Bound states of a waveguide junction with three leads

· · · A · · · · · ·
· · · B · · C · · ·
← D E F G H I J K ·
· L M · N · O P Q →
← R S · · · · T · ·
· · U · · · · · · ·

A to U are unit squares. Each arrow continues its row or column to infinity. With hard walls, bound the eigenvalues λₙ of −∇² below the continuum.

Bounds are rounded outwards (lower ones down, upper ones up). Gaps and binding energies come from the printed numbers.

The leads are 1 wide, so the continuum's edge is π² = 9.869604. Cutting off the leads and separating these pieces, with Neumann conditions on all sides that aren't entirely wall, can only lower any level that lies below the edge:

piece | size | hard on | levels/π²
AB | 1×2 | left, right, top | too high: 1 + (1/4)² = 17/16
C | 1×1 | left, right, top | too high: 1 + (1/2)² = 5/4
DE | 2×1 | top | 0 + (1/2)² = 1/4; (1/2)² + (1/2)² = 1/2; too high: 1 + (1/2)² = 5/4
F | 1×1 | bottom | 0 + (1/2)² = 1/4; too high: 1 + (1/2)² = 5/4
GN, KQ | 1×2 | bottom, top | 0 + (1/2)² = 1/4; too high: 0 + 1 = 1
H | 1×1 | bottom, top | too high: 0 + 1 = 1
IO | 1×2 | bottom | 0 + (1/4)² = 1/16; 0 + (3/4)² = 9/16; too high: 1 + (1/4)² = 17/16
JP | 1×2 | top | 0 + (1/4)² = 1/16; 0 + (3/4)² = 9/16; too high: 1 + (1/4)² = 17/16
LM | 2×1 | left, right | (1/2)² + 0 = 1/4; too high: 1 + 0 = 1
RS | 2×1 | right | (1/4)² + 0 = 1/16; (3/4)² + 0 = 9/16; too high: (1/4)² + 1 = 17/16
T, U | 1×1 | left, right, bottom | too high: 1 + (1/2)² = 5/4

With twelve values below 1, at most twelve levels lie there. Hard walls around DELMRS (2×3, with 13/36 and 25/36) and IJKOPQ (3×2, with 13/36 and 25/36) prove at least four.

Cut each lead off. A hard wall at the cut raises the levels. A Robin wall with the coefficient κ = √(t − ε), where t is that lead's threshold, can only lower any level that lies below the energy ε. With ε at the edge, finite elements (Lehmann–Goerisch from below, Ritz from above) bracket the count:

lead kept, in widths | Robin levels ≥ | hard levels ≤ | count | time
0 | 3.008, 3.094, 5.534, 5.542, 7.218, 8.109, 8.563, 9.291, 9.604, 9.977 | 3.121, 3.418, 5.994, 6.222, 7.352, 8.463, 9.153, 10.33 | 7 to 9 | 0.9 s
1/2 | 3.069, 3.263, 5.762, 5.874, 7.271, 8.255, 8.841, 9.426, 9.682, 10.00 | 3.077, 3.284, 5.816, 5.959, 7.296, 8.340, 9.029, 9.906 | 7 to 9 | 0.8 s
3/2 | 3.073, 3.273, 5.788, 5.915, 7.282, 8.292, 8.922, 9.509, 9.725, 9.964 | 3.074, 3.274, 5.790, 5.918, 7.285, 8.300, 8.951, 9.631, 9.883 | 8 to 9 | 1.0 s

Putting ε at each level gives the lower bounds below, and trial tails that decay at the rate κ give the upper ones. Binding is the edge minus the upper bound.

n | κ | lower | upper | binding/edge | gap/binding
1 | 2.606 | 3.07320 | 3.07322 | 68.9% | 0.00029%
2 | 2.568 | 3.27337 | 3.27339 | 66.8% | 0.00030%
3 | 2.019 | 5.78881 | 5.78891 | 41.3% | 0.0025%
4 | 1.988 | 5.91632 | 5.91640 | 40.1% | 0.0020%
5 | 1.607 | 7.28328 | 7.28363 | 26.2% | 0.014%
6 | 1.254 | 8.29572 | 8.29635 | 15.9% | 0.040%
7 | 0.9659 | 8.93560 | 8.93628 | 9.46% | 0.073%
8 | 0.5597 | 9.55591 | 9.55615 | 3.18% | 0.077%
9 | 0.3143 | 9.77042 | 9.77070 | 1.00% | 0.28%

So exactly nine levels lie below the edge, and the hard walls miss one. The maps give the trial probabilities in percent (uncertified), with the sign of ψ, or ± where both signs matter.

n = 1, with under 1% in the leads:
 ·  · <1  ·  ·  ·  ·  ·
 ·  · <1  ·  · <1  ·  ·
<1 <1 <1 <1 <1 14 25  8
<1 <1  · <1  · 10 32 10
<1 <1  ·  ·  ·  ·  1  ·
 · <1  ·  ·  ·  ·  ·  ·

n = 2, with 1% in the leads:
  ·   ·  <1   ·   ·   ·   ·   ·
  ·   ·  <1   ·   ·  <1   ·   ·
+11 +11  <1  <1  <1  <1  <1  <1
+28 +27   ·  <1   ·  <1  <1  <1
+11 +11   ·   ·   ·   ·  <1   ·
  ·  <1   ·   ·   ·   ·   ·   ·

n = 3, with 1% in the leads:
  ·   ·  <1   ·   ·   ·   ·   ·
  ·   ·  <1   ·   ·  +2   ·   ·
 <1  <1  <1  <1  +3 +34  ±7 −13
 <1  <1   ·  <1   · +11  ±8 −21
 <1  <1   ·   ·   ·   ·  <1   ·
  ·  <1   ·   ·   ·   ·   ·   ·

n = 4, with 2% in the leads:
  ·   ·  <1   ·   ·   ·   ·   ·
  ·   ·  <1   ·   ·  <1   ·   ·
−17 −20  −4  −1  <1  <1  <1  <1
 ±7  ±7   ·  <1   ·  <1  <1  <1
+21 +20   ·   ·   ·   ·  <1   ·
  ·  +1   ·   ·   ·   ·   ·   ·

n = 5, with 1% in the leads:
  ·   ·  <1   ·   ·   ·   ·   ·
  ·   ·  +7   ·   ·  <1   ·   ·
 −4  ±3 +36 +35  +4  <1  <1  <1
 −2  <1   ·  +6   ·  <1  <1  <1
 +1  +1   ·   ·   ·   ·  <1   ·
  ·  <1   ·   ·   ·   ·   ·   ·

n = 6, with 2% in the leads:
  ·   ·  <1   ·   ·   ·   ·   ·
  ·   ·  +1   ·   ·  −4   ·   ·
 <1  +1  +2  ±1  −5 −18  ±4 −11
 <1  <1   ·  <1   ·  +8 +29  −8
 <1  <1   ·   ·   ·   ·  +6   ·
  ·  <1   ·   ·   ·   ·   ·   ·

n = 7, with 7% in the leads:
  ·   ·  <1   ·   ·   ·   ·   ·
  ·   ·  −3   ·   ·  <1   ·   ·
+12 −13  −9 +21  +5  −1  −1  −1
 +7  −6   ·  +6   ·  <1  +2  <1
 +2  −3   ·   ·   ·   ·  +1   ·
  ·  <1   ·   ·   ·   ·   ·   ·

n = 8, with 24% in the leads:
  ·   ·  +1   ·   ·   ·   ·   ·
  ·   ·  +5   ·   ·  <1   ·   ·
 +4  ±1  +8  −6  −4  ±1  +4  +1
 ±3 −12   ·  −2   ·  <1  ±2  −2
+16  −3   ·   ·   ·   ·  −1   ·
  ·  <1   ·   ·   ·   ·   ·   ·

n = 9, with 37% in the leads:
  ·   ·  <1   ·   ·   ·   ·   ·
  ·   ·  −1   ·   ·  −1   ·   ·
 <1  −1  −1  +3  ±1  −4 +19  ±4
 <1  +1   ·  +1   ·  −2  ±5 −15
 −2  <1   ·   ·   ·   ·  −2   ·
  ·  <1   ·   ·   ·   ·   ·   ·